Proving the ground-state spin of an eight-site piece of the triangular lattice as the repulsion varies

The sites, with one orbital each, lie on a triangular grid:

   1
 2   3   4   5
       6   7
         8

The 12 nearest-neighbour bonds are 1–2–3–4–5, 6–7–8, 1–3, 3–6, 4–6, 4–7, 5–7 and 6–8. The Hamiltonian is H = −Σ tᵢⱼhᵢⱼ + U Σ nᵢ↑nᵢ↓, where hᵢⱼ = Σσ (c†ᵢσ cⱼσ + h.c.) hops along a bond. The hopping tᵢⱼ is 0.5 on 1–2, and 1 on the other bonds.

E(S) is the finite model's lowest energy with eight electrons and total spin S. Which spin is lowest at each point of 2 ≤ U ≤ 8?

Lower bounds are rounded down, intervals where the spin is proved are rounded inwards, and those that contain a crossing outwards. Percentages come from the printed intervals.

The one-electron levels are −3.317, −1.625, −0.618, 0.139, 0.500, 1.395, 1.618 and 1.908, so eight free electrons close a shell below a gap of 0.361. Values on a grid prove nothing in between, but each E is a minimum of functions linear in U, and so is concave. It therefore lies above the chord through any two lower bounds, between their points, and below the straight line ⟨H(U)⟩ of any one trial state, whose slope is that state's number of doubly occupied sites. The lower bounds below come from verified Cholesky factorizations (the numbers of multiplets are 1764 for S = 0 and 2352 for S = 1; 43 s in all), and the lines from the lowest state at each point, rounded upwards.

U | E(0) ≥ | line above E(0) | E(1) ≥ | line above E(1) | other spins ≥
2 | −7.3856 | −10.2587 + 1.4366U | −7.3026 | −10.0408 + 1.3692U | −5.8469
3 | −6.0754 | −9.6379 + 1.1876U | −6.0449 | −9.4815 + 1.1456U | −4.8269
3.5 | −5.5114 | −9.2534 + 1.0692U | −5.5004 | −9.1145 + 1.0327U | −4.4288
3.8 | −5.2011 | −8.9995 + 0.9997U | −5.2007 | −8.8687 + 0.9653U | −4.2114
4 | −5.0057 | −8.8216 + 0.954U | −5.0121 | −8.6957 + 0.921U | −4.0750
4.5 | −4.5566 | −8.3518 + 0.8434U | −4.5787 | −8.239 + 0.8135U | −3.7616
5 | −4.1612 | −7.8601 + 0.7399U | −4.1974 | −7.7641 + 0.7134U | −3.4844
6 | −3.5138 | −6.887 + 0.5623U | −3.5723 | −6.8377 + 0.5443U | −3.0215
7 | −3.0220 | −6.0208 + 0.4285U | −3.0943 | −6.0239 + 0.4186U | −2.6559
8 | −2.6444 | −5.3015 + 0.3322U | −2.7235 | −5.3482 + 0.3282U | −2.3632

The lines above E(1) from U = 7 and 8 meet at U ≈ 7.474558, at a height of −2.8951. The nearest rival chord, under E(0), is at −2.8428 there and clears both ends too, so S = 1 on that whole interval. Between U = 2 and 3, the chord under E(1) minus the line −10.2587 + 1.4366U above E(0) goes from 0.0829 to −0.0960, which gives S = 0 from 2 up to 2.46. Between U = 4 and 3.8, the chord under E(0) minus the line −8.6957 + 0.921U above E(1) goes from 0.0060 to −0.0052, which gives S = 1 from 4 down to 3.893. The points were chosen one at a time, each near the middle of a long stretch that was still open. Using every interval's chords and the lines from its two ends, they decide this much:

point added | proved | share of the range left open
2 and 8 | S = 0 on (2, 2.12); S = 1 on (7.84, 8) | 95%
4 | S = 0 on (2, 2.28); S = 1 on (3.98, 4.01) and (7.71, 8) | 90%
6 | S = 0 on (2, 2.28); S = 1 on (3.98, 4.03), (5.72, 6.53) and (7.27, 8) | 69%
3 | S = 0 on (2, 2.46) and (2.57, 3.19); S = 1 on (3.96, 4.03), (5.72, 6.53) and (7.27, 8) | 55%
5 | S = 0 on (2, 2.46) and (2.57, 3.19); S = 1 on (3.96, 4.07), (4.73, 6.53) and (7.27, 8) | 38%
3.5 | S = 0 on (2, 2.46) and (2.57, 3.61); S = 1 on (3.94, 4.07), (4.73, 6.53) and (7.27, 8) | 31%
7 | S = 0 on (2, 2.46) and (2.57, 3.61); S = 1 on (3.94, 4.07) and (4.73, 8) | 18%
4.5 | S = 0 on (2, 2.46) and (2.57, 3.61); S = 1 on (3.94, 8) | 7.3%
3.8 | S = 0 on (2, 2.46) and (2.57, 3.71); S = 1 on (3.85, 8) | 4.2%

The singlet and the triplet cross somewhere in 3.71 ≤ U ≤ 3.85. At U = 3.8 their lines' slopes are 0.9997 and 0.9653, so raising U favours the triplet.